Rotational levels of ¹³³Cs¹⁴N up to J = 80

For the ³Σ⁻ state of ¹³³Cs¹⁴N, with electron spin ignored, let ρ = r/(2.781 Å) > 0 be the scaled bond length and z = 1 − 1/ρ. At rotational quantum number J, in cm⁻¹,

H_J = 0.1721(−d²/dρ² + J(J + 1)/ρ²) + V, V = 92000z² − 145000z³ − 86000z⁴ + 79000z⁵ + 1700000z⁶.

The constant B = 0.1721 belongs to the reduced mass 12.668 u. V was fitted to B3LYP/def2-TZVPP energies from 2.44 to 3.44 Å (rms error 1 cm⁻¹ about its unrounded minimum) and made to keep a single well outside that range; the rounded numbers define H_J.

Bound the lowest eigenvalue E(J) for J ≤ 80, and the rotational constant B₀ = 0.1721⟨1/ρ²⟩ of the J = 0 state. All claims are about this model, not about experiment.

Bounds, including the coefficients of linear ones, the range of B₀'s percentage change and any figure marked "at least", are rounded outwards (lower ones down, upper ones up). Gaps and percentages come from the printed numbers.

By Sturm's theorem V ≥ 56800(z − 0.00041)² − 0.03 for all z < 1. The right side is Kratzer's potential, 56800/ρ² − 113553.4/ρ + 56753.4. Its 1/ρ² term joins the centrifugal one, leaving a Coulomb problem at any J. With g = 56800/0.1721 = 330040.674 and n = ½ + √(g + (J + ½)²),

E(J) ≥ 56800·0.99959²·(1 − g/n²) − 0.03.

At J = 0, n = 574.991883 and E ≥ 98.6; at J = 80, n = 580.604235 and E ≥ 1188.6. The curve 56400z², also under V and with its own g = 327716.444, gives a lower bound β on the next level when n is raised by 1.

Trial functions ρ^p exp(−bρ) have rational moments. For J = 0 take p = 728.2 and b = 726, so that (1456.4 − k)⟨zᵏ⁺¹⟩ = (4.4 − 2k)⟨zᵏ⟩ + k⟨zᵏ⁻¹⟩ and ⟨z⟩ = 0.00302, ⟨z²⟩ = 0.00069208, ⟨z³⟩ = 4.34×10⁻⁶, ⟨z⁴⟩ = 1.42×10⁻⁶, ⟨z⁵⟩ = 8.44×10⁻⁹ and ⟨z⁶⟩ = 4.87×10⁻⁹. The kinetic energy is 0.1721·726²/1455.4 = 62.326 and ⟨V⟩ = 63.671 − 0.630 − 0.122 + 0.001 + 0.008. The sum ε, rounded up below, is an upper bound, and with the variance σ² Temple's lower bound is ε − σ²/(β − ε).

J | Kratzer's bound | p | b | ε | σ² | β | Temple's bound
0 | 98.6 | 728.2 | 726 | 125.26 | 40.5 | 294.4 | 125.01
20 | 170.6 | 727.76 | 725 | 197.10 | 40.4 | 366 | 196.85
40 | 378.5 | 724.4 | 720 | 405.13 | 40.8 | 573 | 404.88
60 | 719.5 | 717.2 | 710 | 747.44 | 42.1 | 912.5 | 747.18
80 | 1188.6 | 711 | 700 | 1220.83 | 42.2 | 1379.5 | 1220.55

At J = 80 the gap between the bounds, relative to the rotational energy 1096, is 2.9% with Kratzer's curve (200 ms) and 0.026% with Temple's (70 ms, given β). Mixing in the powers ρ^(p−2) to ρ^(p+2) gives [1220.76163, 1220.76202], or 3.6×10⁻⁵% (4 ms, given β, p and b), and with ρ^(p−4) to ρ^(p+4) the gap is 9.1×10⁻⁸% (6 ms). Those nine functions give 125.200063 ≤ E(0) ≤ 125.200064, 197.041243 ≤ E(20) ≤ 197.041244, 405.072141 ≤ E(40) ≤ 405.072143, 747.379229 ≤ E(60) ≤ 747.379230 and 1220.761973 ≤ E(80) ≤ 1220.761974.

H_J is linear in λ = J(J + 1), so E is a minimum of linear functions and concave in λ. It lies above the chord from λ = 0 to 6480, and below the line given by the J = 0 trial function, whose ⟨1/ρ²⟩ is 1452²/(1456.4·1455.4). For all 81 values of J at once,

125.2 + 0.169068λ ≤ E(J) ≤ 125.26 + 0.17118λ.

At J = 40 (λ = 1640) this reads 402.47152 ≤ E ≤ 405.9952. The chord loses 2.6 there, against 27 for Kratzer's curve.

B₀ is the slope at λ = 0, so it lies between the slopes of the chords on either side. The operator is just as well defined for the unphysical λ = ±¼. Thirteen functions give E ≥ 125.157266899 at λ = −¼, E ≤ 125.200063608 at 0 and E ≥ 125.242860273 at ¼, so 0.17118666 ≤ B₀ ≤ 0.17118684. Zero-point motion thus changes the rotational constant of ¹³³Cs¹⁴N by −0.5308% to −0.5305%. Dunham's first-order estimate, with ω = 2√(0.1721·92000) and a₁ = −145000/92000 − 2, is B + 3B²(1 + a₁)/ω = 0.17119044, too high by at least 3.6×10⁻⁶.

Concavity also makes the rigid rotor E(0) + B₀λ an upper bound. Its certified excess, beside the usual centrifugal estimate (0.1721²/92000)λ², is:

J | excess | estimate
20 | [0.057216, 0.057294] | 0.056790
40 | [0.87404, 0.87435] | 0.86589
60 | [4.36400, 4.36467] | 4.3126
80 | [13.7276, 13.7289] | 13.518

At J = 80 the estimate is too low by at least 0.20.

Gaps and ratios use the printed bounds unless stated. Intermediate decimals and uncertified values are each rounded from full precision.